Testing six moments of three qubits

X, Y, Z are Pauli matrices. Does any state have these means?
  (a) ⟨Z₃⟩ = −0.2, ⟨X₁X₂⟩ = 1, ⟨X₂X₃⟩ = 0.8, ⟨Z₁X₂⟩ = 0.4, ⟨Z₁X₃⟩ = 0.2, ⟨Z₁X₂Z₃⟩ = −0.4
  (b) ⟨Z₃⟩ = −0.4, ⟨X₁X₂⟩ = −0.3, ⟨X₂X₃⟩ = −0.3, ⟨Z₁X₂⟩ = −0.4, ⟨Z₁X₃⟩ = −0.6, ⟨Z₁X₂Z₃⟩ = −0.2
  (c) ⟨Z₃⟩ = −0.5, ⟨X₁X₂⟩ = 1, ⟨X₂X₃⟩ = 0, ⟨Z₁X₂⟩ = 0.2, ⟨Z₁X₃⟩ = 0, ⟨Z₁X₂Z₃⟩ = −0.2
  (d) ⟨Z₃⟩ = 0.8, ⟨X₁X₂⟩ = 0.7, ⟨X₂X₃⟩ = 0.1, ⟨Z₁X₂⟩ = −0.5, ⟨Z₁X₃⟩ = −0.1, ⟨Z₁X₂Z₃⟩ = −0.3

(a) For A = x₁ + x₂·iY₁ + x₃·Z₁X₂ + x₄·X₂X₃ + x₅·Z₃ with real x, every state has ⟨A†A⟩ = xᵀMx ≥ 0. Here Mᵢⱼ is the real part of ⟨Oᵢ†Oⱼ⟩, for the operators O in A:
  M₁₁ = 1; M₁₂ = 0; M₁₃ = ⟨Z₁X₂⟩; M₁₄ = ⟨X₂X₃⟩; M₁₅ = ⟨Z₃⟩
  M₂₂ = 1; M₂₃ = ⟨X₁X₂⟩; M₂₄ = 0; M₂₅ = 0
  M₃₃ = 1; M₃₄ = ⟨Z₁X₃⟩; M₃₅ = ⟨Z₁X₂Z₃⟩
  M₄₄ = 1; M₄₅ = 0
  M₅₅ = 1
With the given numbers, M = [[1, 0, 0.4, 0.8, −0.2], [0, 1, 1, 0, 0], [0.4, 1, 1, 0.2, −0.4], [0.8, 0, 0.2, 1, 0], [−0.2, 0, −0.4, 0, 1]]. No principal 2 × 2 minor is negative. Completing squares,
  5xᵀMx = 5(x₂ + x₃)² + (1/5)(4x₁ + x₃ + 5x₄)² + (1/5)(−x₁ − 2x₃ + 5x₅)² + (2/5)(2x₁ + x₃)² − (7/5)x₃².

The squared forms are independent, so a negative coefficient makes xᵀMx negative for some x, and no state has these means. For example, A = 1 + 2iY₁ − 2Z₁X₂ − Z₃ demands 10 − 4⟨Z₁X₂⟩ − 2⟨Z₃⟩ − 8⟨X₁X₂⟩ + 4⟨Z₁X₂Z₃⟩ ≥ 0, but 10 − 4·0.4 − 2·(−0.2) − 8 + 4·(−0.4) = −0.8.

(b) With the given numbers, M = [[1, 0, −0.4, −0.3, −0.4], [0, 1, −0.3, 0, 0], [−0.4, −0.3, 1, −0.6, −0.2], [−0.3, 0, −0.6, 1, 0], [−0.4, 0, −0.2, 0, 1]]. Completing squares,
  10xᵀMx = (1/10)(10x₂ − 3x₃)² + (2/5)(−2x₁ − x₃ + 5x₅)² + (1/10)(−3x₁ − 6x₃ + 10x₄)² + (3/170)(−22x₁ + 17x₃)² − (177/170)x₁².

No state has these means: A = 3 + iY₁ + 4Z₁X₂ + 3X₂X₃ + 2Z₃ demands 39 + 24⟨Z₁X₂⟩ + 18⟨X₂X₃⟩ + 12⟨Z₃⟩ + 8⟨X₁X₂⟩ + 24⟨Z₁X₃⟩ + 16⟨Z₁X₂Z₃⟩ ≥ 0, but 39 + 24·(−0.4) + 18·(−0.3) + 12·(−0.4) + 8·(−0.3) + 24·(−0.6) + 16·(−0.2) = −0.8.

(c) With the given numbers, M = [[1, 0, 0.2, 0, −0.5], [0, 1, 1, 0, 0], [0.2, 1, 1, 0, −0.2], [0, 0, 0, 1, 0], [−0.5, 0, −0.2, 0, 1]]. Completing squares,
  10xᵀMx = 10x₄² + 10(x₂ + x₃)² + (1/10)(10x₁ + 2x₃ − 5x₅)² + (1/30)(−2x₃ + 15x₅)² − (8/15)x₃².

No state has these means: A = 1 + 4iY₁ − 4Z₁X₂ − Z₃ demands 34 − 8⟨Z₁X₂⟩ − 2⟨Z₃⟩ − 32⟨X₁X₂⟩ + 8⟨Z₁X₂Z₃⟩ ≥ 0, but 34 − 8·0.2 − 2·(−0.5) − 32 + 8·(−0.2) = −0.2.

(d) With the given numbers, M = [[1, 0, −0.5, 0.1, 0.8], [0, 1, 0.7, 0, 0], [−0.5, 0.7, 1, −0.1, −0.3], [0.1, 0, −0.1, 1, 0], [0.8, 0, −0.3, 0, 1]]. Completing squares,
  10xᵀMx = (1/10)(10x₂ + 7x₃)² + (1/10)(x₁ − x₃ + 10x₄)² + (1/10)(8x₁ − 3x₃ + 10x₅)² + (1/14)(7x₁ − 5x₃)² + (81/35)x₃².

No square has a negative coefficient, which proves nothing by itself. But the means are those of |↑↑↑⟩ + |↑↑↓⟩ + 2|↑↓↑⟩ − |↑↓↓⟩ + 2|↓↑↑⟩ + 3|↓↓↑⟩ (with Z = 1 on ↑), of squared norm 20.